The vertical singlet–triplet gap of triphenylene, by partitioning

Triphenylene, C₁₈H₁₂, has the SMILES c1ccc2c(c1)c1ccccc1c1ccccc21, whose order numbers its heavy atoms. It is held planar, with these (y, z) in Å and their images under y → −y: C1 (0.70, 3.70), C3 (−1.38, 2.50), C4 (−0.71, 1.26), C7 (1.44, −0.01), C8 (2.86, −0.05), C9 (3.56, −1.25), C10 (2.86, −2.46), C11 (1.47, −2.45), C12 (0.73, −1.24). Hydrogens lie on the outer bisectors, with C–H = 1.09 Å. Ĥ is the Coulomb Hamiltonian of 4 of its 18 valence π electrons (116 electrons in all are frozen) in 11 orbitals: π₈² π₉² of Hartree–Fock (RHF) in 6-31G, and the 9 virtual π combinations closest to the STO-3G space. Its rounded integrals define a finite-basis problem, not the continuum one. Energies are in mEh, with totals counted from E(RHF) = −688.417 Eh. The Fock levels are π₈ −284 (12% each on C16 and C9), π₉ −283 (13% each on C4 and C5), π₁₀ 163, π₁₁ 163, π₁₂ 205, π₁₃ 274 (12% each on C17 and C8), π₁₄ 276 (14% each on C3 and C6), π₁₅ 298, π₁₆ 437 (11% each on C16 and C9), π₁₇ 440 (13% each on C1 and C2) and π₁₈ 535 (11% each on C4 and C5). Percentages are uncertified weights of orbitals on atoms and, below, of vectors in excitations i → a of the RHF determinant (only the largest are listed). The active orbitals are then relaxed to minimize the mean energy of the two states below (CASSCF), and keep their names.

Bound G = E(triplet) − E(singlet) between the lowest states of each spin in these orbitals (labels in C₂v), from growing sets of perturbatively selected configurations. Bounds are rounded outwards. Widths are taken from the printed bounds; other table entries, intermediate steps and diagnostics use unrounded values.

As an exception, the bounds on G come from the printed bounds on the two energies. The Ritz bound U is rounded up.

Each set starts from the heaviest configuration in its spin's lowest state, as found by an untimed diagonalization. The kept configurations give a Ritz bound U, with residual r. Replacing Ĥ's block among the others by anything smaller gives a lower bound, as a small Schur complement. Two choices are a flat floor q, and a scaled diagonal U + κ(D − U), with D each configuration's mean energy. The best q and κ are found from that whole block, and proved by Cholesky factorizations. For small r, the scaled bound is usually about U − e₂/κ, where e₂ = Σr²/(D − U) is the second-order correction.

The singlet (620 ¹A₁ states) starts from RHF's occupations. Its largest second-order terms are 5.66 (π₈ π₉ → π₁₀ π₁₁), 1.99 (π₈² → π₁₁²) and 1.97 (π₉² → π₁₀²). With a residual norm of 123.01 and q = 181, the flat bound is 90.56 − √(90.44² + 123.01²) ≈ −62.2.
kept | ms | U | ‖r‖ | q | flat bound | e₂ | κ | scaled bound | state that limits κ
1 | 70 | 0.2 | 123 | 181 | −62.2 | 25.2 | 0.62 | −36.7 | 35% π₈ → π₁₀
5 | 71 | −8.7 | 94.8 | 185 | −48.9 | 12.7 | 0.65 | −27.8 | 37% π₈ → π₁₀
17 | 64 | −15.6 | 61.1 | 186 | −33.2 | 4.46 | 0.66 | −22.5 | 37% π₉ → π₁₁
52 | 69 | −18.7 | 33.3 | 242 | −23.4 | 1.14 | 0.73 | −20.4 | 35% π₉ → π₁₂
127 | 82 | −19.65 | 15.6 | 256 | −20.65 | 0.202 | 0.76 | −19.94 | 9.1% π₈² π₉ → π₁₀ π₁₂ π₁₅
279 | 150 | −19.819 | 6.27 | 258 | −19.974 | 0.0280 | 0.80 | −19.857 | 5.5% π₈² π₉² → π₁₀² π₁₂ π₁₄
With 127 kept, the scaled bound is 0.094 under the uncertified −19.846, and the flat one 0.80.

The triplet (750 ³B₂ states) starts from π₈ → π₁₁. Left outside is a state that is 94% π₉ → π₁₀, too low for a useful κ. With a residual norm of 108.88 and q = 161, the flat bound is 171.90 − √(10.90² + 108.88²) ≈ 62.4.
kept | ms | U | ‖r‖ | q | flat bound | e₂ | κ | scaled bound | state that limits κ
1 | 57 | 182.8 | 109 | 161 | 62.4 | – | – | – | 94% π₉ → π₁₀
7 | 110 | 173.2 | 101 | 277 | 111.4 | 19.5 | 0.59 | 143.2 | 48% π₉ → π₁₅
19 | 130 | 164.8 | 75.1 | 303 | 127.5 | 8.79 | 0.61 | 150.5 | 20% π₈ π₉ → π₁₁²
59 | 110 | 158.8 | 42.6 | 305 | 146.5 | 2.38 | 0.63 | 154.9 | 29% π₈ π₉ → π₁₁²
151 | 130 | 157.04 | 24.4 | 312 | 152.84 | 0.652 | 0.70 | 156.07 | 46% π₉ → π₁₅
339 | 230 | 156.454 | 9.17 | 323 | 155.877 | 0.0754 | 0.80 | 156.356 | 22% π₉ → π₁₅
With 151 kept, the scaled bound is 0.31 under the uncertified 156.380, and the flat one 3.5. Ignoring the signs outside the kept 151, as Gershgorin's discs do, would cut κ from 0.70 to −0.40.

Factorizations show that no other symmetry of either spin in this space falls below its bound. Row by row, with the better lower bound, G lies in [62.2, 219.5], [151.9, 201.0], [166.1, 187.3], [173.6, 179.2], [175.72, 176.98] and [176.175, 176.311]. The last is [4.7939, 4.7977] eV, with a width of 0.077% of the uncertified |G| = 176.2 mEh. In this space the singlet is lower, as row 1 is the first to show.